Temple and Schur bounds for Cu₅ as a square pyramid

All 5 sites are Cu²⁺ (s = 1/2). H = Σ J Sᵢ·Sⱼ over 8 bonds (model values, cm⁻¹):
J = 100 on 1–2, 1–4, 3–4
J = 80 on 2–3
J = −12 on 3–5
J = −11 on 2–5
J = −10 on 1–5, 4–5
Bound E(S), the lowest energy of total spin S, and find the ground state's spin.

Bounds are rounded outwards (lower ones down, upper ones up), and the squared elements w and the terms of Schur's sum are rounded up. Errors and differences come from the printed numbers.

With S(…) summing spins, H is H₀ = 100 S(1,3)·S(2,4) − 11 S(1,2,3,4)·S₅ plus V = S₁·S₅ − 20 S₂·S₃ − S₃·S₅ + S₄·S₅. If S(1,3), S(2,4) and S(1,2,3,4) have spins a, b and c, H₀ has Kambe's levels ε = −50 a(a+1) − 50 b(b+1) + 55.5 c(c+1) − 5.5 S(S+1) + 4.125. Piece by piece,
  S₅·S(1,4) ≥ −(1/2)×(1 + 1) = −1
  −20 S₂·S₃ ≥ −20×(1/2)×(1/2) = −5
  −S₃·S₅ ≥ −(1/2)×(1/2) = −0.25
So V ≥ −1 − 5 − 0.25 = −6.25.

By Weyl, a sector's nth level is at least its nth ε − 6.25; ρ is this bound for n = 2. Its first Kambe state has ⟨H⟩ = η ≥ E, where each bond of V adds J × projection factors × the dot product of the groups it joins. V's squared elements w to other states follow from 6j symbols, and only nonzero ones are listed. Temple gives E ≥ η − Σw/(ρ − η) if η < ρ. The Schur complement gives E ≥ L if L < ρ and Σ w/(ε − 6.25 − L) ≤ η − L.

S = 1/2, 5 multiplets: (a, b, c) = (1, 1, 0) at ε = −200, (1, 1, 1) at −89, (0, 0, 0) at 0, (0, 1, 1) at 11, …
  η = −200 + 0 − 20×(1/2)×(1/2)×(−2) + 0 + 0 = −190, and ρ = −95.25.
  To (1, 1, 1) at −89: w = (1 − 1 − 1)²×1/8 = 0.125
  To (0, 0, 0) at 0: w = 20²×3/16 = 75
  To (0, 1, 1) at 11: w = (1 + 1)²×1/16 = 0.25
  To (1, 0, 1) at 11: w = 1/16 = 0.0625
  Temple: E ≥ −190 − 75.4375/94.75 ≥ −190.797.
  Schur: L = −190.411 works, as 0.125/95.161 + 75/184.161 + 0.25/195.161 + 0.0625/195.161 ≤ 0.0014 + 0.4073 + 0.0013 + 0.0004 = 0.4104 ≤ 0.411.

S = 3/2, 4 multiplets: (a, b, c) = (1, 1, 1) at ε = −105.5, (0, 1, 1) at −5.5, (1, 0, 1) at −5.5, (1, 1, 2) at 116.5.
  η = −105.5 + 1×(1/4)×(1/2) − 20×(1/2)×(1/2)×(−1) − 1×(1/4)×(1/2) + 1×(1/4)×(1/2) = −100.375, and ρ = −11.75.
  To (0, 1, 1) at −5.5: w = (1 + 2×20 + 1)²×1/32 = 55.125
  To (1, 0, 1) at −5.5: w = (−2×20 − 1)²×1/32 < 52.532
  To (1, 1, 2) at 116.5: w = (1 − 1 − 1)²×5/64 = 0.078125
  Temple: E ≥ −100.375 − 107.735125/88.625 ≥ −101.591.
  Schur: L = −101.574 works, as 55.125/89.824 + 52.532/89.824 + 0.078125/211.824 ≤ 0.61371 + 0.58484 + 0.00037 = 1.19892 ≤ 1.199.

Diagonalization certifies −190.39694 ≤ E(1/2) ≤ −190.39693. Errors from that upper end, relative to η − E ≈ −190 + 190.39693 = 0.39693, with Schur and Ritz keeping the lowest Kambe states exactly:
  Weyl: ≥ −206.25 (3994%)
  Temple: ≥ −190.797 (101%)
  1 state: ≥ −190.411 (3.5%), ≤ −190 (100%)
  2 states: ≥ −190.411 (3.5%), ≤ −190.001 (99.7%)
  3 states: ≥ −190.39696 (<0.01%), ≤ −190.3950 (0.49%)

For other spins Weyl gives E(5/2) ≥ 82.75 from (1, 1, 2). So S = 1/2 is lowest, by between −101.574 + 190.39693 = 88.82293 and −100.375 + 190.39694 = 90.02194 cm⁻¹.